50 bosons on Haldane's sphere at 2l = 8 with Coulomb repulsion

N = 50 bosons share the 9 orbitals of one Landau level on a sphere, a finite shell with l = 4. That is the value 2l = (1/5) N − 2 of the Read–Rezayi ν = 5 state. With n_m the number of pairs of angular momentum 2l − m (m even), and Haldane's pseudopotentials V_m as coefficients,
H = 0.9872 n₀ + 0.3937 n₂ + 0.308 n₄ + 0.2757 n₆ + 0.2647 n₈.
These are the rounded values for 1/r (in units of e²/εℓ) in the n = 0 Landau level, with r the chord in magnetic lengths ℓ and radius √4. There is no neutralizing background. Bound the ground-state energy E.

Bounds are rounded outwards (lower ones down, upper ones up), and the certificate's constant down. Gaps come from the printed numbers, and the shares of the excess are rounded to sum to 100%.

The 5 numbers n_m ≥ 0 sum to 1225. Spread evenly over the pair states they give 716.37, the mean energy of all 1.9×10⁹ states. The occupations 11 0 0 0 28 0 0 0 11 of the L_z orbitals give E ≤ 620.11. An unrestricted condensate (80 ms) gives E ≤ 624.85. Gaps to the best upper bound are given as shares of the 96.26 gained below that mean.

Minimizing ⟨H⟩ over mean n_m, under conditions that every state obeys, bounds E from below. The rank-k density multipole has the square G_k = 50 + 2 Σ R_k(m) n_m ≥ 0, where the 6j symbol in R_k(m) = 9(−1)^m{4 4 8−m; 4 4 k} makes it a polynomial in x = (8 − m)(9 − m)/40 − 1: R₁ = x, R₂ = (120 x² + 3 x − 40)/77.
With G₁ alone, the minimum 468.84 has n₂ ≈ 1068.18 and n₄ ≈ 156.82, where R₁ ≈ 0.050, −0.500 and G₁ = 0. Dually, with rounded multipliers, every V_m ≥ 0.3859 + 0.1558 R₁, and Σ R_k n_m ≥ −25, so E ≥ 1225·0.3859 − 25·0.1558 ≥ 468.83.
With G₁ and G₂ alone, the minimum 586.03 has n₀ ≈ 228.09, n₂ ≈ 751.85 and n₈ ≈ 245.06, where R₂ ≈ 0.509, −0.514, 1.000 and G₁ = G₂ = 0. Dually, again with rounded multipliers, every V_m ≥ 0.4927 + 0.4664 R₁ + 0.2383 R₂, so E ≥ 1225·0.4927 − 25·0.7047 ≥ 585.94.
With G₁, …, G₃ alone, the minimum 606.18 has n₀ ≈ 276.01, n₂ ≈ 581.31, n₄ ≈ 107.58 and n₆ ≈ 260.10, where R₃ ≈ 0.255, −0.155, 0.474, −0.217 and G₁ = G₂ = G₃ = 0.
Each row gives the bound, and the multipole that its minimum violates most, both from unrounded n_m.
conditions | E ≥ | gap | worst multipole | time
G_k, k ≤ 1 | 468.84 | 157% | G₂ = −1094 | <1 ms
G_k, k ≤ 2 | 586.03 | 35% | G₃ = −556 | <1 ms
G_k, k ≤ 3 | 606.18 | 14% | all ≥ 0 | <1 ms
Onsager's choice, subtracting the potential's own multipole expansion, gives 591.25 (gap 30%).

A rounded certificate for the full linear program subtracts
0.208 G₁ + 0.12 G₂ + 0.044 G₃
from H, leaving the constant −18.600000 and pair energies ≥ 0.509772. So E ≥ 1225·0.509772 − 18.600000 ≥ 605.87. The best trial state's excess of 14.24 over that sits, by unrounded values, in G₁ (47%), G₂ (28%), G₃ (14%) and n₈ (9%), with the other 2% in smaller terms. The unrounded certificate, which isn't printed, proves the stronger 606.18.

In all, 606.18 ≤ E ≤ 620.11, with the lower bound from the unrounded certificate.

The mean n_m at each optimum, and the structure factor from all the unrounded n_m (uncertified):
m | x | spread evenly | linear program | best trial
0 | 0.80 | 462.78 | 276.01 | 301.32
2 | 0.05 | 353.89 | 581.31 | 526.32
4 | −0.50 | 245.00 | 107.58 | 205.48
6 | −0.85 | 136.11 | 260.10 | 122.99
8 | −1.00 | 27.22 | 0 | 68.89
G_k/50 for k = 1, …, 8, linear program: 0, 0, 0, 7.90, 14.35, 2.15, 6.58, 6.85.
Best trial: 0.65, 0.67, 0.89, 9.87, 7.19, 8.68, 3.84, 7.18.

Adding ⟨H⟩ ≤ 620.11 and extremizing each quantity proves that every ground state has 276.01 ≤ ⟨n₀⟩ ≤ 310.72, 417.06 ≤ ⟨n₂⟩ ≤ 589.24, 224.12 ≤ ⟨G₄⟩ ≤ 652.68 and G₁ ≤ 67.1. As L(L + 1) = 20 G₁, its angular momentum is L ≤ 36, out of a possible 200.